Testing the correlations of five spins 1/2

Let Cᵢⱼ = 4⟨Sᵢ·Sⱼ⟩, with ħ = 1. Does any state have these values?
  (a) C₁₂ = −1.7, C₁₃ = −0.8, C₁₄ = −0.9, C₁₅ = 0.3, C₂₃ = −0.4, C₂₄ = −0.1, C₂₅ = −1.5, C₃₄ = −1, C₃₅ = −0.8, C₄₅ = −1.2
  (b) C₁₂ = −1.1, C₁₃ = 0, C₁₄ = −0.2, C₁₅ = −1.2, C₂₃ = −1, C₂₄ = −0.2, C₂₅ = 0.4, C₃₄ = −1.9, C₃₅ = −0.3, C₄₅ = 0.2
  (c) C₁₂ = −1.3, C₁₃ = −0.6, C₁₄ = −0.5, C₁₅ = 0.5, C₂₃ = −1.2, C₂₄ = 0, C₂₅ = −0.7, C₃₄ = 0.2, C₃₅ = −0.4, C₄₅ = −0.8
  (d) C₁₂ = −0.5, C₁₃ = −1, C₁₄ = 0.2, C₁₅ = −1, C₂₃ = −0.8, C₂₄ = 0.4, C₂₅ = −1.4, C₃₄ = −0.9, C₃₅ = −0.8, C₄₅ = −0.4

(a) Each lies in a pair's range, [−3, 1]. The total spin S of a group fixes Σ Sᵢ·Sⱼ over its pairs at [S(S+1) − Σ s(s+1)]/2, and two groups with largest spins a ≥ b have a scalar product of at least −b(a + 1). So sums of C have floors, which the tables test on each group of sites.

For three sites, the sum over all pairs is at least 4·(3/4 − 3·(3/4))/2, at S = 1/2. The sum from each site in turn to the rest, such as C₁₂ + C₁₃, is at least 4·(−1/2)·2.
sites | all pairs ≥ −3 | each site with the rest ≥ −4
1 2 3 | −2.9 | −2.5, −2.1, −1.2
1 2 4 | −2.7 | −2.6, −1.8, −1
1 2 5 | −2.9 | −1.4, −3.2, −1.2
1 3 4 | −2.7 | −1.7, −1.8, −1.9
1 3 5 | −1.3 | −0.5, −1.6, −0.5
1 4 5 | −1.8 | −0.6, −2.1, −0.9
2 3 4 | −1.5 | −0.5, −1.4, −1.1
2 3 5 | −2.7 | −1.9, −1.2, −2.3
2 4 5 | −2.8 | −1.6, −1.3, −2.7
3 4 5 | −3 | −1.8, −2.2, −2

For four sites, the sum over all pairs is at least 4·(0 − 4·(3/4))/2, at S = 0. The sum from each site in turn to the rest, such as C₁₂ + C₁₃ + C₁₄, is at least 4·(−1/2)·(5/2). The three ways of splitting them into two pairs give sums such as C₁₃ + C₁₄ + C₂₃ + C₂₄, of at least 4·(−1)·2.
sites | all pairs ≥ −6 | each site with the rest ≥ −5 | two against two ≥ −8
1 2 3 4 | −4.9 | −3.4, −2.2, −2.2, −2 | −2.2, −4, −3.6
1 2 3 5 | −4.9 | −2.2, −3.6, −2, −2 | −2.4, −2.6, −4.8
1 2 4 5 | −5.1 | −2.3, −3.3, −2.2, −2.4 | −2.2, −2.7, −5.3
1 3 4 5 | −4.4 | −1.4, −2.6, −3.1, −1.7 | −2.4, −2.7, −3.7
2 3 4 5 | −5 | −2, −2.2, −2.3, −3.5 | −3.4, −4.1, −2.5

For five sites, the sum over all pairs is at least 4·(3/4 − 5·(3/4))/2, at S = 1/2. The sum from each site in turn to the rest, such as C₁₂ + C₁₃ + C₁₄ + C₁₅, is at least 4·(−1/2)·3.
sites | all pairs ≥ −6 | each site with the rest ≥ −6
1 2 3 4 5 | −8.1 | −3.1, −3.7, −3, −3.2, −3.2

So no state has them: C₁₂ + C₁₃ + C₁₄ + C₁₅ + C₂₃ + C₂₄ + C₂₅ + C₃₄ + C₃₅ + C₄₅ = −1.7 − 0.8 − 0.9 + 0.3 − 0.4 − 0.1 − 1.5 − 1 − 0.8 − 1.2 = −8.1 is 35% beyond its floor.

(b) Each lies in a pair's range, [−3, 1].

sites | all pairs ≥ −3 | each site with the rest ≥ −4
1 2 3 | −2.1 | −1.1, −2.1, −1
1 2 4 | −1.5 | −1.3, −1.3, −0.4
1 2 5 | −1.9 | −2.3, −0.7, −0.8
1 3 4 | −2.1 | −0.2, −1.9, −2.1
1 3 5 | −1.5 | −1.2, −0.3, −1.5
1 4 5 | −1.2 | −1.4, 0, −1
2 3 4 | −3.1 | −1.2, −2.9, −2.1
2 3 5 | −0.9 | −0.6, −1.3, 0.1
2 4 5 | 0.4 | 0.2, 0, 0.6
3 4 5 | −2 | −2.2, −1.7, −0.1

So no state has them: C₂₃ + C₂₄ + C₃₄ = −1 − 0.2 − 1.9 = −3.1 is 3.3% beyond its floor.

(c) Each lies in a pair's range, [−3, 1].

sites | all pairs ≥ −3 | each site with the rest ≥ −4
1 2 3 | −3.1 | −1.9, −2.5, −1.8
1 2 4 | −1.8 | −1.8, −1.3, −0.5
1 2 5 | −1.5 | −0.8, −2, −0.2
1 3 4 | −0.9 | −1.1, −0.4, −0.3
1 3 5 | −0.5 | −0.1, −1, 0.1
1 4 5 | −0.8 | 0, −1.3, −0.3
2 3 4 | −1 | −1.2, −1, 0.2
2 3 5 | −2.3 | −1.9, −1.6, −1.1
2 4 5 | −1.5 | −0.7, −0.8, −1.5
3 4 5 | −1 | −0.2, −0.6, −1.2

So no state has them: C₁₂ + C₁₃ + C₂₃ = −1.3 − 0.6 − 1.2 = −3.1 is 3.3% beyond its floor.

(d) Each lies in a pair's range, [−3, 1].

sites | all pairs ≥ −3 | each site with the rest ≥ −4
1 2 3 | −2.3 | −1.5, −1.3, −1.8
1 2 4 | 0.1 | −0.3, −0.1, 0.6
1 2 5 | −2.9 | −1.5, −1.9, −2.4
1 3 4 | −1.7 | −0.8, −1.9, −0.7
1 3 5 | −2.8 | −2, −1.8, −1.8
1 4 5 | −1.2 | −0.8, −0.2, −1.4
2 3 4 | −1.3 | −0.4, −1.7, −0.5
2 3 5 | −3 | −2.2, −1.6, −2.2
2 4 5 | −1.4 | −1, 0, −1.8
3 4 5 | −2.1 | −1.7, −1.3, −1.2

For four sites, the sum over all pairs is at least 4·(0 − 4·(3/4))/2, at S = 0. The sum from each site in turn to the rest, such as C₁₂ + C₁₃ + C₁₄, is at least 4·(−1/2)·(5/2). The three ways of splitting them into two pairs give sums such as C₁₃ + C₁₄ + C₂₃ + C₂₄, of at least 4·(−1)·2.
sites | all pairs ≥ −6 | each site with the rest ≥ −5 | two against two ≥ −8
1 2 3 4 | −2.6 | −1.3, −0.9, −2.7, −0.3 | −1.2, −2, −2
1 2 3 5 | −5.5 | −2.5, −2.7, −2.6, −3.2 | −4.2, −3.1, −3.7
1 2 4 5 | −2.7 | −1.3, −1.5, 0.2, −2.8 | −1.8, −1.5, −2.1
1 3 4 5 | −3.9 | −1.8, −2.7, −1.1, −2.2 | −2.5, −3.3, −2
2 3 4 5 | −3.9 | −1.8, −2.5, −0.9, −2.6 | −2.7, −3.5, −1.6

For five sites, the sum over all pairs is at least 4·(3/4 − 5·(3/4))/2, at S = 1/2. The sum from each site in turn to the rest, such as C₁₂ + C₁₃ + C₁₄ + C₁₅, is at least 4·(−1/2)·3.
sites | all pairs ≥ −6 | each site with the rest ≥ −6
1 2 3 4 5 | −6.2 | −2.3, −2.3, −3.5, −0.7, −3.6

So no state has them: C₁₂ + C₁₃ + C₁₄ + C₁₅ + C₂₃ + C₂₄ + C₂₅ + C₃₄ + C₃₅ + C₄₅ = −0.5 − 1 + 0.2 − 1 − 0.8 + 0.4 − 1.4 − 0.9 − 0.8 − 0.4 = −6.2 is 3.3% beyond its floor.